Is there a bond in the 7iφ state of an electron and the charges 0.8 and 0.6?

An electron in ℝ³ has H = −½Δ − 0.8/r_A − 0.6/r_B in atomic units, with A and B fixed R apart. In ξ = (r_A+r_B)/R and η = (r_B−r_A)/R, the level that becomes 7i in the united atom, 7iφ, has axial angular momentum m = 3, no node in ξ and 3 nodes in η. With its energy E(R), does W = E + 0.48/R have a well, or dip under its limit at infinite R?

Bounds are rounded outwards (lower ones down, upper ones up), with the well's depth rounded down and distances after "good to" up. The percentage comes from the printed numbers.

4fφ, 5gφ, 6hφ and 7iφ never cross, so at large R they end at −1/50 (n = 4 on A), −8/625 (n = 5 on A), −9/800 (n = 4 on B) and −2/225 (n = 6 on A), 7iφ with parabolic numbers n₁ = 0, n₂ = 2. There W ≈ −0.008889 − 3/(25R) − 27/(2R²) + 1485/(8R³) (uncertified), which attracts at long range through the charges 0.6 and −0.2 of the fragments.

With E = −2p²/R², 2r_Ar_B(H−E) is the sum of X = −∂(ξ²−1)∂ + 9/(ξ²−1) + p²(ξ²−1) − 1.4Rξ on ξ > 1 and Y = −∂(1−η²)∂ + 9/(1−η²) + p²(1−η²) − 0.2Rη on |η| < 1. X's lowest eigenvalue α and Y's fourth β grow with p and cancel at the level, so 7iφ lies above a trial energy exactly when α + β > 0 there. On Laguerre and Legendre series, X and Y are diagonal plus a sum of squares. Dropping the squares beyond a cut gives exact floors under α and β, and zeroing the coefficients beyond it gives ceilings.
An uncertified scan of the curve suggests three distances, and their energies the trial value W = −0.012, where p² = 0.24R + 0.006R²:
R = 60, p² ≈ 36.000: α ≥ −63.4 and β ≥ 64.2, so α + β ≥ 0.8.
R = 80, p² ≈ 57.600: α ≤ −80 and β ≤ 79, so α + β ≤ −1.
R = 100, p² ≈ 84.000: α ≥ −96.3 and β ≥ 97.7, so α + β ≥ 1.4.
So W is under −0.012 at 80 but above it at 60 and 100, and has a minimum between. Shorter cuts at N Laguerre and L Legendre terms show how many that takes:
N | L | W(60) ≥ | W(80) ≤ | W(100) ≥ | well? | time
2 | 5 | −0.01529 | −0.01133 | −0.02143 | undecided | 4 ms
2 | 7 | −0.01311 | −0.01213 | −0.01422 | undecided | 4 ms
3 | 9 | −0.01178 | −0.01229 | −0.01227 | yes | 4 ms
3 | 11 | −0.01177 | −0.01230 | −0.01181 | yes | 5 ms

Closer triples narrow it. W(78) is at least 2.0×10⁻⁶ under W(76) and 9.2×10⁻⁶ under W(80). W(77.4) is at least 2.8×10⁻⁸ under W(77.2) and 8.7×10⁻⁸ under W(77.6). So a minimum lies within 0.2 of 77.4, where W ≤ −0.01231.

Here are more enclosures along 7iφ. The kinetic energy T, and W's slope, which the virial theorem gives as −(W+T)/R from unrounded values, are uncertified.
R | E | W + 2/225 | T | slope
46 | [−0.02039, −0.02038] | [−0.00107, −0.00105] | 0.0190 | −0.00020
62 | [−0.01963, −0.01962] | [−0.00300, −0.00298] | 0.0158 | −6.2×10⁻⁵
78 | [−0.01847, −0.01846] | [−0.00343, −0.00341] | 0.0122 | 2×10⁻⁶
97 | [−0.01685, −0.01684] | [−0.00302, −0.00300] | 0.00851 | 3.5×10⁻⁵
120 | [−0.01505, −0.01504] | [−0.00217, −0.00215] | 0.00686 | 3.5×10⁻⁵
190 | [−0.01242, −0.01241] | [−0.00101, −0.00099] | 0.00849 | 7.4×10⁻⁶
300 | [−0.01104, −0.01103] | [−0.00056, −0.00054] | 0.00874 | 2.3×10⁻⁶

To cover the gaps between these points, note that the product RE falls as R grows, with slope −T. So a floor under E at R keeps W ≥ −0.015 inwards as far as (RE + 0.48)/(−0.015):
E(300) ≥ −0.0111 gives RW ≥ −2.85, good to 190.
E(190) ≥ −0.0125 gives RW ≥ −1.895, good to 127.
E(127) ≥ −0.0146 gives RW ≥ −1.3742, good to 92.
E(92) ≥ −0.0173 gives RW ≥ −1.1116, good to 75.
E(75) ≥ −0.0188 gives RW ≥ −0.93, good to 62.
E(62) ≥ −0.0197 gives RW ≥ −0.7414, good to 50.
E(50) ≥ −0.0203 gives RW ≥ −0.535, good to 36.
E(36) ≥ −0.0206 gives RW ≥ −0.2616, good to 18.
E(18) ≥ −0.0203 gives RW ≥ 0.1146, good to 0.
That is 9 steps. W ≥ −0.0129 takes 19 steps (0.1 s). W ≥ −0.0124 takes 48 steps (0.3 s).

So the least W for R ≤ 300 is in [−0.0124, −0.01231], a gap of 2.6% of the depth 0.00342 that comes next. 7iφ is bound by at least 0.00342 hartree (0.093 eV) against −2/225. Multiplying both charges by t, at R/t, multiplies E by t² and the repulsion by t³, so it stays bound for t < 1 + 0.00342×77.4/0.48, which is at least 1.55.